Order of two Bloch levels at k = (0, 1/2, −1/2) in a triclinic lattice with space group P1̄

A particle in the infinite continuum has H = −∇² + V, with

V = −0.6 C₁ + 0.5 C₂ + 0.8 C₃
C₁ = cos x
C₂ = cos(x − y)
C₃ = cos(y − z)

The coordinates are the phases bᵢ·r of the cell's reciprocal basis, so ∇² = ∂x² + 0.5∂x∂y + 0.25∂x∂z + 1.25∂y² + 0.75∂y∂z + 1.5∂z², with energies in units of ħ²b₁²/2m. Reciprocal vectors G = (h, j, l) have integer entries, and |G|² = h² + 0.5hj + 0.25hl + 1.25j² + 0.75jl + 1.5l².

At Bloch vector k = (0, 1/2, −1/2), sector A is even under (x, y, z) → (−x, −y, −z). Sector B is odd under (−x, −y, −z). Bound their lowest levels, E_A and E_B, and Δ = E_B − E_A.

Bounds are rounded outwards (lower ones down, upper ones up). Percentages and bounds on Δ come from the printed numbers.

Term by term, V ≥ v = −(0.6×1 + 0.5×1 + 0.8×1) = −1.9.

Sector A has symmetrized waves of kinetic energy 0.5, 0.875, 1.375, …, of which ten are needed.

function | kinetic energy t | mean square
f₁ = cos(y/2 − z/2) | 0.5 | 1/2
f₂ = cos(y/2 + z/2) | 0.875 | 1/2
f₃ = cos(x − y/2 + z/2) | 1.375 | 1/2
f₄ = cos(x − y/2 − z/2) | 1.5 | 1/2
f₅ = cos(x + y/2 − z/2) | 1.625 | 1/2
f₆ = cos(x − 3y/2 + z/2) | 3 | 1/2
f₇ = cos(2x − y/2 + z/2) | 4.25 | 1/2
f₈ = cos(3y/2 − 3z/2) | 4.5 | 1/2
f₉ = cos(x − 3y/2 + 3z/2) | 5.125 | 1/2
f₁₀ = cos(2x − 3y/2 + z/2) | 5.375 | 1/2

C₁f₁ = (1/2) f₃ + (1/2) f₅
C₂f₁ = (1/2) f₄ + (1/2) f₆
C₃f₁ = (1/2) f₁ + (1/2) f₈
Vf₁ = 0.4 f₁ − 0.3 f₃ + 0.25 f₄ − 0.3 f₅ + 0.25 f₆ + 0.4 f₈
C₁f₃ = (1/2) f₁ + (1/2) f₇
C₂f₃ = (1/2) f₂ + (1/2) f₁₀
C₃f₃ = (1/2) f₅ + (1/2) f₉
Vf₃ = −0.3 f₁ + 0.25 f₂ + 0.4 f₅ − 0.3 f₇ + 0.4 f₉ + 0.25 f₁₀

So f₁ has energy θ = 0.5 + 0.4 = 0.9, and squared couplings (after normalization) w₃ = 0.3² = 0.09, w₄ = 0.25² = 0.0625, w₅ = 0.3² = 0.09, w₆ = 0.25² = 0.0625 and w₈ = 0.4² = 0.16. Orthogonal to f₁ and f₃, H ≥ t + v ≥ 0.875 − 1.9 = −1.025. So E = −1.06 is a lower bound if the Schur complement of H − E on f₁ and f₃ is nonnegative. Each other function lowers that by at most the product of its couplings over t + v − E, which leaves 1/2 × [[a, b], [b, c]], with
a = 1.96 − 0.0625/0.66 − 0.09/0.785 − 0.0625/2.16 − 0.16/3.66 ≥ 1.678
c = 2.435 − 0.0625/0.035 − 0.16/0.785 − 0.09/3.41 − 0.16/4.285 − 0.0625/4.535 ≥ 0.367
|b| = |−0.3 + 0.12/0.785| ≤ 0.148
As a > 0 and ac ≥ b², E_A ≥ −1.06. From above, f₁ + u f₃ has energy (0.9 − 0.6 u + 1.375 u²)/(1 + u²), and u = 0.48 gives E_A ≤ 0.76.

Sector B starts at t = 0.5, 0.875, 1.375, …, of which ten are needed.

function | t | mean square
g₁ = sin(y/2 − z/2) | 0.5 | 1/2
g₂ = sin(y/2 + z/2) | 0.875 | 1/2
g₃ = sin(x − y/2 + z/2) | 1.375 | 1/2
g₄ = sin(x − y/2 − z/2) | 1.5 | 1/2
g₅ = sin(x + y/2 − z/2) | 1.625 | 1/2
g₆ = sin(x − 3y/2 + z/2) | 3 | 1/2
g₇ = sin(2x − y/2 + z/2) | 4.25 | 1/2
g₈ = sin(3y/2 − 3z/2) | 4.5 | 1/2
g₉ = sin(x − 3y/2 + 3z/2) | 5.125 | 1/2
g₁₀ = sin(2x − 3y/2 + z/2) | 5.375 | 1/2

C₁g₁ = −(1/2) g₃ + (1/2) g₅
C₂g₁ = (1/2) g₄ − (1/2) g₆
C₃g₁ = −(1/2) g₁ + (1/2) g₈
Vg₁ = −0.4 g₁ + 0.3 g₃ + 0.25 g₄ − 0.3 g₅ − 0.25 g₆ + 0.4 g₈
C₁g₃ = −(1/2) g₁ + (1/2) g₇
C₂g₃ = (1/2) g₂ + (1/2) g₁₀
C₃g₃ = (1/2) g₅ + (1/2) g₉
Vg₃ = 0.3 g₁ + 0.25 g₂ + 0.4 g₅ − 0.3 g₇ + 0.4 g₉ + 0.25 g₁₀

Here θ = 0.5 − 0.4 = 0.1, and w₃ = 0.3² = 0.09, w₄ = 0.25² = 0.0625, w₅ = 0.3² = 0.09, w₆ = 0.25² = 0.0625 and w₈ = 0.4² = 0.16. Keeping g₁ and g₃, with E = −1.06 below 0.875 − 1.9:
a = 1.16 − 0.0625/0.66 − 0.09/0.785 − 0.0625/2.16 − 0.16/3.66 ≥ 0.878
c = 2.435 − 0.0625/0.035 − 0.16/0.785 − 0.09/3.41 − 0.16/4.285 − 0.0625/4.535 ≥ 0.367
|b| = |0.3 + 0.12/0.785| ≤ 0.453
As a > 0 and ac ≥ b², E_B ≥ −1.06. From above, g₁ + u g₃ has energy (0.1 + 0.6 u + 1.375 u²)/(1 + u²), and u = −0.22 gives E_B ≤ 0.04.

So far −1.82 ≤ Δ ≤ 1.1, which leaves the order open. Now let P project on a sector's n functions of least kinetic energy, listed above or not. Ritz's upper bound ignores the rest. Schur's lower bound keeps the couplings to them, but lowers V to −1.9 among them. Aronszajn's lowers W = V + 1.9 ≥ 0 to WP(PWP)⁻¹PW, and also bounds the second level, which Temple's inequality needs.

sector | n | Ritz (upper) | Schur | Aronszajn | Temple | (upper − best lower)/splitting | time
A | 1 | 0.90 | −1.03 | −1.03 | no bound | 329% | 4 ms
A | 3 | 0.68 | −0.55 | −0.45 | no bound | 193% | 5 ms
A | 7 | 0.49 | 0.29 | 0.32 | −2.28 | 29% | 4 ms
A | 17 | 0.420 | 0.388 | 0.391 | 0.060 | 4.9% | 6 ms
A | 38 | 0.40095 | 0.40026 | 0.40028 | 0.38223 | 0.11% | 7 ms
A | 85 | 0.4003860 | 0.4003800 | 0.4003802 | 0.4001040 | 0.00099% | 16 ms
B | 1 | 0.10 | −1.03 | −1.03 | no bound | 193% | 4 ms
B | 3 | 0.03 | −0.71 | −0.56 | no bound | 101% | 5 ms
B | 7 | −0.10 | −0.26 | −0.23 | −0.66 | 22% | 4 ms
B | 17 | −0.148 | −0.208 | −0.203 | −0.418 | 9.4% | 6 ms
B | 38 | −0.18631 | −0.18670 | −0.18668 | −0.19094 | 0.063% | 8 ms
B | 85 | −0.1866243 | −0.1866327 | −0.1866325 | −0.1867810 | 0.0014% | 16 ms

Hence −0.5870185 ≤ Δ ≤ −0.5870045, and B is lower. The table's percentages take the splitting as 0.5870115. Among all the levels at this k (uncertified), E_A is band 2 and E_B is band 1.

First-order perturbation theory gives Δ = −0.8. Second order gives 0.9 − 0.09/0.875 − 0.0625/1 − 0.09/1.125 − 0.0625/2.5 − 0.16/4 ≈ 0.590 for A, which is provably too high, by about 32% of |Δ|. For B it gives 0.1 − 0.09/0.875 − 0.0625/1 − 0.09/1.125 − 0.0625/2.5 − 0.16/4 ≈ −0.210, which is provably too low, by about 4.0% of |Δ|.

Against E_B ≈ −0.1866, at n = 7 the Ritz value, −0.1089, is 0.0777 too high and the Schur bound, −0.2541, is 0.0675 too low. The omitted part of the state has mean kinetic energy 3.8 and mean potential −0.4 (uncertified), where the bound assumes −1.9. Giving every omitted function the least of their kinetic energies, 3, makes the Schur bound −0.3202, which multiplies its error by 2.0.